Lowest energy at 6 flux quanta per cell in a rectangular lattice with plane group p2mm

A spinless charge in the infinite plane has H = (−i∇ − A)² + V, with

V = −0.1 C₁ + 0.05 C₂
C₁ = cos x
C₂ = cos x cos y

The coordinates are the phases bᵢ·r of the cell's reciprocal basis, so ∇² = ∂x² + 2∂y², with energies in units of ħ²b₁²/2m. Reciprocal vectors G = (h, j) have integer entries, and |G|² = h² + 2j². Lengths are in units of 1/b₁. The field B = curl A is uniform, and B times the cell's area is 2π × 6. Bound the bottom E₀ of the spectrum.

Bounds are rounded outwards (lower ones down, upper ones up) unless marked ≈, and the factors exp(−X/2) and √(1 − exp(−X)) below are rounded up. Percentages come from the printed numbers.

The cell's area is 4π²/√2, so B ≈ 1.3504745, and without V the Landau levels are (2n + 1)B. Term by term, V ≥ v = −(0.1×1 + 0.05×1) = −0.15. Hence E₀ ≥ B + v ≥ 1.2004. By the diamagnetic inequality, E₀ is also at least its value with no field, which plane waves put above −0.0052. To mix the two, let K = (−i∇ − A)² ≥ B and write H = 0.9K + (0.1K + V). The bracket is at least the bottom of −0.1∇² + V, which plane waves put above −0.0409. So E₀ ≥ 0.9B − 0.0409 ≥ 1.1745, which gains nothing.

Let P project on the lowest Landau level. It turns a wave exp(iG·r) into exp(−X/2) times a unitary, with X = |G|²/2B. These are the waves of V and V²:

wave | G² | sum of coefficients' sizes ≤ | X | exp(−X/2) ≤
C₁ | 1 | 1 | 0.370 | 0.832
C₂ | 3 | 1 | 1.1107 | 0.574
C₃ = cos y | 2 | 1 | 0.740 | 0.691
C₄ = cos 2x | 4 | 1 | 1.481 | 0.477
C₅ = cos 2x cos y | 6 | 1 | 2.22 | 0.330
C₆ = cos 2y | 8 | 1 | 2.96 | 0.228
C₇ = cos 2x cos 2y | 12 | 1 | 4.44 | 0.109

So ‖PVP‖ ≤ 0.1×0.832 + 0.05×0.574 = 0.1119. Each wave leaks out of the level with amplitude √(1 − exp(−X)), so the squared coupling to higher levels is at most (0.1×0.557 + 0.05×0.819)² ≤ 0.0094. It's also at most ‖PV²P‖, and
V² = 0.005625 − 0.005 C₃ + 0.005625 C₄ − 0.005 C₅ + 0.000625 C₆ + 0.000625 C₇
makes that at most 0.005625 + 0.005×0.691 + 0.005625×0.477 + 0.005×0.33 + 0.000625×0.228 + 0.000625×0.109 ≤ 0.0137. The two blocks of H are at least B − 0.1119 ≥ 1.23857 and 3B + v ≥ 3.90142. The 2×2 matrix with that diagonal and squared coupling 0.0094 gives E₀ ≥ 1.2350, the best so far. From above, the level's Gaussian state damps each wave by exp(−X). Centred at (0, 1)π, where C₁ ≈ 1.00 and C₂ ≈ −1.00, it gives E₀ ≤ 1.2650.

The unitaries for (1, 0) and (0, 1) commute up to exp(±2πi × 1/6), so they reduce to 6×6 clock and shift matrices, times phases exp(iθ₁) and exp(iθ₂). Now let P keep N levels. At each θ, Ritz's method gives an upper bound. Any E < (2N + 1)B + v is a lower one if no eigenvalue falls below it on subtracting [PV²P − (PVP)²]/[(2N + 1)B + v − E] (Schur). The best state's energy is stationary in θ, so a grid of half-spacing δ misses it by at most ½Σ|V(G)|(|h| + |j|)²δ² ≈ 0.150δ², an allowance that the lower bounds include.

N | (2N + 1)B + v | E₀ ≥ | E₀ ≤ | width/(B − E₀) | allowance for θ | time
1 | 3.90 | 1.26024 | 1.26094 | 0.78% | 1.4×10⁻⁵ | 0.3 s
2 | 6.60 | 1.26037 | 1.26049 | 0.13% | 1.4×10⁻⁵ | 0.3 s
4 | 12.00 | 1.260373 | 1.260389 | 0.018% | 1.4×10⁻⁵ | 0.5 s

So 1.260373 ≤ E₀ ≤ 1.260389, and the lattice lowers the energy by between 0.090085 and 0.090102. The lowest level's upper bound alone finds 99% of the proved 0.090085. At other fields:

flux quanta | B | E₀ | B − E₀
0 | 0 | [−0.0052, −0.0051] | [0.0051, 0.0052]
3 | 0.67524 | [0.6048, 0.6050] | [0.0702, 0.0705]
6 | 1.3504745 | [1.260373, 1.260389] | [0.090085, 0.090102]
12 | 2.70095 | [2.5877, 2.5881] | [0.1128, 0.1133]